4 fermions (2 up, 2 down) with Coulomb, linear and harmonic forces in 2D

In the 2D continuum (ħ = 1), 4 fermions (2 up, 2 down) have H = Σ pᵢ²/2 + Σ (−2/rᵢⱼ + rᵢⱼ + rᵢⱼ²/4), with 6 pairs. Bound the lowest energy E at zero total momentum.

Final and intermediate bounds are rounded outwards (lower ones down, upper ones up), with their coefficients rounded in the safe direction. Gaps come from the printed numbers.

1. Hall and Post's identity. At zero total momentum Σ pᵢ² = Σ (pᵢ − pⱼ)²/4, so H is 1/2 of a sum over pairs of h = −∇² − 4/r + 2r + r²/2. Total spin at least 0 makes at least 3·4·2/8 = 3 of the 6 pairs triplets on average, and those are odd in r. Odd levels lie higher, so that least number is the worst case.

2. A Coulomb envelope. Positive powers of r are convex in 1/r, so they lie above their tangents, and −∇² − g/r ≥ −g²/(2ℓ + 1)² at angular momentum ℓ.
Touching at r = 0.1, h ≥ −∇² + 0.415 − 4.021/r ≥ 0.415 − 4.021²/1 ≥ −15.754 for even pairs.
Touching at r = 0.8, h ≥ −∇² + 4.16 − 5.792/r ≥ 4.16 − 5.792²/9 ≥ 0.432 for odd pairs.
So E ≥ (3/2)(−15.754) + (3/2)·0.432 ≥ −22.99.

3. Local energies. If φu > 0 and Q = r(h − ε)(φu)/φ ≥ 0, then h ≥ ε at that angular momentum, by Barta's inequality. The polynomial u is the series solution of Q = 0, cut off and rounded down.
Even pairs are lowest at ℓ = 0.
ε = −16.3, φ = exp(−4.3r − 0.17r²): Q = −ru″ − (1 − 8.6r − 0.68r²)u′ + (0.3 − 1.51r − 0.924r² + 0.3844r³)u.
Then u = 1 + 0.3r gives Q ≥ 1.16r − 1.18r² + 0.107r³ + 0.115r⁴ ≥ r(r − 1.57)²(0.4681 + 0.115r), term by term.
ε = −15.50, φ = exp(−4.3r − 0.17r²): Q = −ru″ − (1 − 8.6r − 0.68r²)u′ + (0.3 − 2.31r − 0.924r² + 0.3844r³)u.
Then u = 1 + 0.3r + 0.09r² gives Q ≥ 0.162r² + 0.0217r³ + 0.0321r⁴ + 0.0345r⁵ ≥ 0.
Odd pairs are lowest at ℓ = 1.
ε = 1.09, φ = r·exp(−1.8r − 0.28r²): Q = −ru″ − (3 − 3.6r − 1.12r²)u′ + (1.4 − 2.09r − 0.016r² + 0.1864r³)u.
Then u = 1 + 0.466r gives Q ≥ 0.002 + 0.24r − 0.4681r² + 0.1789r³ + 0.08686r⁴ ≥ r(r − 0.820)²(0.3213 + 0.08686r), term by term.
The first polynomials give E ≥ (3/2)(−16.3) + (3/2)·1.09 ≥ −22.82, and the last E ≥ (3/2)(−15.50) + (3/2)·1.09 ≥ −21.62.

4. A trial state. Fill the unit oscillator's orbitals, labelled by right and left circular quanta: (0,0) (1,0) for both spins. The pair distribution follows from the form factors ⟨a|e^(ik·r)|b⟩, quoted without e^(−x/2), where x = k²/2. Each mode contributes the Laguerre polynomial Lₙ(y) on the diagonal, and the squared modulus (m!/n!)y^(n−m)[Lₘ^(n−m)(y)]² between m < n quanta, with y = x/2. The squared form factors between different orbitals are x/2 for (0,0)(1,0).
The diagonal form factors sum to 4 − x, whose square is 16 − 8x + x².
Exchange removes the sum of all squared moduli, 2 + x²/4 (each spin).
Halving the rest, Σ⟨e^(ik·rᵢⱼ)⟩ = (6 − 4x + x²/4)e^(−x). By Fourier transformation, xʲe^(−x) adds to ⟨rˢ⟩ the Gaussian's value times (−s/2)(1 − s/2)…(j − 1 − s/2).
In Σ⟨1/rᵢⱼ⟩ the powers of x count as 1, 1/2, 3/4 times √(π/2), which gives (6 − 2 + 3/16)·√(π/2) ≥ 5.2482.
In Σ⟨rᵢⱼ⟩ the powers of x count as 1, −1/2, −1/4 times √(π/2), which gives (6 + 2 − 1/16)·√(π/2) ≤ 9.9482.
In Σ⟨rᵢⱼ²⟩ the powers of x count as 1, −1, 0 times 2, which gives (6 + 4)·2 = 20.
No particle can lose a quantum, so the centre of mass is in its ground state, and the relative motion has the oscillator energy 2 + 3 = 5, half of it kinetic.

5. The upper bound. Stretching that state by t gives ⟨H⟩ ≤ 5/(2t²) − 10.496/t + 9.9482t + 5t². At t = 0.4, E ≤ −5.83.

Result: −21.62 ≤ E ≤ −5.83. Relative to the trial state's kinetic energy, (5/2)/0.4² ≈ 15.6, the gaps are 110% (Coulomb envelope), 109% (first polynomial) and 101% (last polynomial). The pair's numerical solution, which guided each ε, would give −21.45 (uncertified).

Second case. 4 fermions (2 up, 2 down) have H = Σ pᵢ²/2 + Σ (1/rᵢⱼ + 2rᵢⱼ + rᵢⱼ²/2), with 6 pairs.

1. Hall and Post's identity. At zero total momentum Σ pᵢ² = Σ (pᵢ − pⱼ)²/4, so H is 1/2 of a sum over pairs of h = −∇² + 2/r + 4r + r². Total spin at least 0 makes at least 3·4·2/8 = 3 of the 6 pairs triplets on average, and those are odd in r.

2. A Coulomb envelope.
Touching at r = 0.7, h ≥ −∇² + 7.07 − 0.646/r ≥ 7.07 − 0.646²/1 ≥ 6.6526 for even pairs.
Touching at r = 1.03, h ≥ −∇² + 11.4227 − 4.429054/r ≥ 11.4227 − 4.429054²/9 ≥ 9.2430 for odd pairs.
So E ≥ (3/2)·6.6526 + (3/2)·9.2430 ≥ 23.843.

3. Local energies.
Even pairs are lowest at ℓ = 0.
ε = 8.2, φ = exp(−0.83r − 0.4r²): Q = −ru″ − (1 − 1.66r − 1.6r²)u′ + (2.83 − 7.2889r + 2.672r² + 0.36r³)u.
Then u = 1 + 2.8r gives Q ≥ 0.03 + 5.28r − 13.3r² + 7.84r³ + r⁴ ≥ r(r − 0.75)²(9.34 + r), term by term.
ε = 8.58, φ = exp(−1.5r − 0.4r²): Q = −ru″ − (1 − 3r − 1.6r²)u′ + (3.5 − 9.23r + 1.6r² + 0.36r³)u.
Then u = 1 + 3.5r + 3.38r² gives Q ≥ 7.005r² − 14.43r³ + 6.668r⁴ + 1.216r⁵ ≥ r²(r − 0.88)²(8.80 + 1.216r), term by term.
ε = 8.73, φ = exp(−2r − 0.4r²): Q = −ru″ − (1 − 4r − 1.6r²)u′ + (4 − 11.13r + 0.8r² + 0.36r³)u.
Then u = 1 + 4r + 5.21r² + 2.8r³ gives Q ≥ 0.03r + 7.044r³ − 12.12r⁴ + 4.115r⁵ + 1.008r⁶ ≥ r³(r − 1.060)²(6.2519 + 1.008r), term by term.
Odd pairs are lowest at ℓ = 1.
ε = 10.4, φ = r·exp(−1.2r − 0.4r²): Q = −ru″ − (3 − 2.4r − 1.6r²)u′ + (5.6 − 8.64r + 2.08r² + 0.36r³)u.
Then u = 1 + 1.86r gives Q ≥ 0.02 + 6.24r − 11.02r² + 4.228r³ + 0.6696r⁴ ≥ r(r − 1.05)²(5.634 + 0.6696r), term by term.
ε = 10.64, φ = r·exp(−1.7r − 0.4r²): Q = −ru″ − (3 − 3.4r − 1.6r²)u′ + (7.1 − 10.33r + 1.28r² + 0.36r³)u.
Then u = 1 + 2.366r + 1.814r² gives Q ≥ 0.002 + 0.001r + 5.8394r² − 9.5454r³ + 3.1736r⁴ + 0.65304r⁵ ≥ r²(r − 1.12)²(4.636 + 0.65304r), term by term.
ε = 10.73, φ = r·exp(−2.1r − 0.4r²): Q = −ru″ − (3 − 4.2r − 1.6r²)u′ + (8.3 − 11.94r + 0.64r² + 0.36r³)u.
Then u = 1 + 2.766r + 2.829r² + 1.285r³ gives Q ≥ 0.002 + 0.003r + 0.00886r² + 4.2612r³ − 6.3686r⁴ + 1.8408r⁵ + 0.4626r⁶ ≥ r³(r − 1.2)²(2.95 + 0.4626r), term by term.
The first polynomials give E ≥ (3/2)·8.2 + (3/2)·10.4 = 27.9, and the last E ≥ (3/2)·8.73 + (3/2)·10.73 = 29.19.

4. A trial state. Fill the unit oscillator's orbitals, labelled by right and left circular quanta: (0,0) (1,0) for both spins. The squared form factors between different orbitals are x/2 for (0,0)(1,0).
The diagonal form factors sum to 4 − x, whose square is 16 − 8x + x².
Exchange removes the sum of all squared moduli, 2 + x²/4 (each spin).
Halving the rest, Σ⟨e^(ik·rᵢⱼ)⟩ = (6 − 4x + x²/4)e^(−x).
In Σ⟨1/rᵢⱼ⟩ the powers of x count as 1, 1/2, 3/4 times √(π/2), which gives (6 − 2 + 3/16)·√(π/2) ≤ 5.2483.
In Σ⟨rᵢⱼ⟩ the powers of x count as 1, −1/2, −1/4 times √(π/2), which gives (6 + 2 − 1/16)·√(π/2) ≤ 9.9482.
In Σ⟨rᵢⱼ²⟩ the powers of x count as 1, −1, 0 times 2, which gives (6 + 4)·2 = 20.
No particle can lose a quantum, so the centre of mass is in its ground state, and the relative motion has the oscillator energy 2 + 3 = 5, half of it kinetic.

5. The upper bound. Stretching that state by t gives ⟨H⟩ ≤ 5/(2t²) + 5.2483/t + 19.897t + 10t². At t = 0.635, E ≤ 31.132.

Result: 29.19 ≤ E ≤ 31.132. Relative to the trial state's kinetic energy, (5/2)/0.635² ≈ 6.20, the gaps are 118% (Coulomb envelope), 52.1% (first polynomial) and 31.3% (last polynomial). The pair's numerical solution would give 29.429 (uncertified).